Ground state of a quantum graph with two independent loops and six Dirichlet ends

The wires are AB, AC, AD, BH, CD, CF, DE, EG, FH, GI, IJ, BO, EO, FO, GO, HO, IO of length 1. On each, the Hamiltonian is −d²/dx². At an end marked O, ψ = 0. At the vertices A to J, ψ is continuous and its outgoing slopes add up to zero. Bound the lowest level λ₁.

Bounds are rounded outwards (lower ones down, upper ones up), and the tabulated energies are rounded up. Gaps come from the printed bounds.

The total length is 17, and cutting IJ would isolate a part from O, so rearrangement onto an interval with one free end gives λ₁ ≥ π²/1156 ≥ 0.00853.

The torsion function w solves −w″ = 1. Its vertex values, named after the vertices, obey Σ(own − neighbour's)/ℓ = Σℓ/2, summed over a vertex's wires, of lengths ℓ:

6A − 2B − 2C − 2D = 3
−2A + 6B − 2H = 3
−2A + 6C − 2D − 2F = 3
−2A − 2C + 6D − 2E = 3
−2D + 6E − 2G = 3
−2C + 6F − 2H = 3
−2E + 6G − 2I = 3
−2B − 2F + 6H = 3
−2G + 6I − 2J = 3
−2I + 2J = 1

So (A, B, C, D, E, F, G, H, I, J) = (785, 501, 785, 781, 485, 501, 386, 430, 385, 481)/192.

wire | ℓ | w, with x from the first end | maximum | ∫w | ∫w²
AB | 1 | 785/192 − 47x/48 − x²/2 | 4.089 at A | 3.432 | 11.964
AC | 1 | 785/192 + x/2 − x²/2 | 4.214 at x = 1/2 | 4.172 | 17.406
AD | 1 | 785/192 + 23x/48 − x²/2 | 4.203 at x = 23/48 | 4.161 | 17.319
BH | 1 | 167/64 + 25x/192 − x²/2 | 2.618 at x = 25/192 | 2.508 | 6.302
CD | 1 | 785/192 + 23x/48 − x²/2 | 4.203 at x = 23/48 | 4.161 | 17.319
CF | 1 | 785/192 − 47x/48 − x²/2 | 4.089 at C | 3.432 | 11.964
DE | 1 | 781/192 − 25x/24 − x²/2 | 4.068 at D | 3.380 | 11.625
EG | 1 | 485/192 − x/64 − x²/2 | 2.526 at E | 2.352 | 5.553
FH | 1 | 167/64 + 25x/192 − x²/2 | 2.618 at x = 25/192 | 2.508 | 6.302
GI | 1 | 193/96 + 95x/192 − x²/2 | 2.133 at x = 95/192 | 2.091 | 4.374
IJ | 1 | 385/192 + x − x²/2 | 2.505 at J | 2.339 | 5.491
BO | 1 | 167/64 − 135x/64 − x²/2 | 2.609 at B | 1.388 | 2.495
EO | 1 | 485/192 − 389x/192 − x²/2 | 2.526 at E | 1.346 | 2.346
FO | 1 | 167/64 − 135x/64 − x²/2 | 2.609 at F | 1.388 | 2.495
GO | 1 | 193/96 − 145x/96 − x²/2 | 2.010 at G | 1.089 | 1.523
HO | 1 | 215/96 − 167x/96 − x²/2 | 2.240 at H | 1.203 | 1.867
IO | 1 | 385/192 − 289x/192 − x²/2 | 2.005 at I | 1.086 | 1.516

For a positive function, the least value of −w″/w is a lower bound (Barta), so λ₁ ≥ 1/max w ≥ 0.2373. As a trial state, w gives λ₁ ≤ ∫w/∫w² ≈ 42.036/127.86, at most 0.3288.

Grounding one more vertex (ψ = 0 there) gives a lowest level of at most λ₂. The new torsion function peaks at 2.308 for A, 3.122 for B, 2.308 for C, 57/26 for D, 3.283 for E, 3.122 for F, 3.908 for G, 3.488 for H, 4.096 for I and 4.157 for J. With D grounded it has A = 3/2, B = 3/2, C = 3/2, E = 25/26, F = 3/2, G = 18/13, H = 3/2, I = 22/13, J = 57/26 and peaks at J, so Barta gives λ₂ ≥ 0.456.

With more digits, the energy of w is 42.03646/127.8630 ≈ 0.3287617, and its variance is 17/127.8630 − 0.3287617² ≈ 0.024871. Temple's bound is 0.3287617 − 0.024871/(0.456 − 0.3287617), so λ₁ ≥ 0.1332, no better than Barta's 0.2373. Each further step solves −v″ = w and replaces w by v. The table gives its energy and variance, and Temple's bound both with λ₂ ≥ 0.456 and with λ₂ ≥ 0.654, which an exact count of levels proves.

step | upper | variance | lower, with 0.456 | with 0.654 | smaller gap/upper | time so far
1 | 0.32877 | 0.024871 | 0.1332 | 0.2522 | 23% | <1 ms
2 | 0.31344 | 0.00121 | 0.3049 | 0.3098 | 1.2% | 2 ms
3 | 0.31117 | 0.000215 | 0.30968 | 0.31054 | 0.20% | 4 ms
4 | 0.310705 | 4.6×10⁻⁵ | 0.31038 | 0.31057 | 0.043% | 6 ms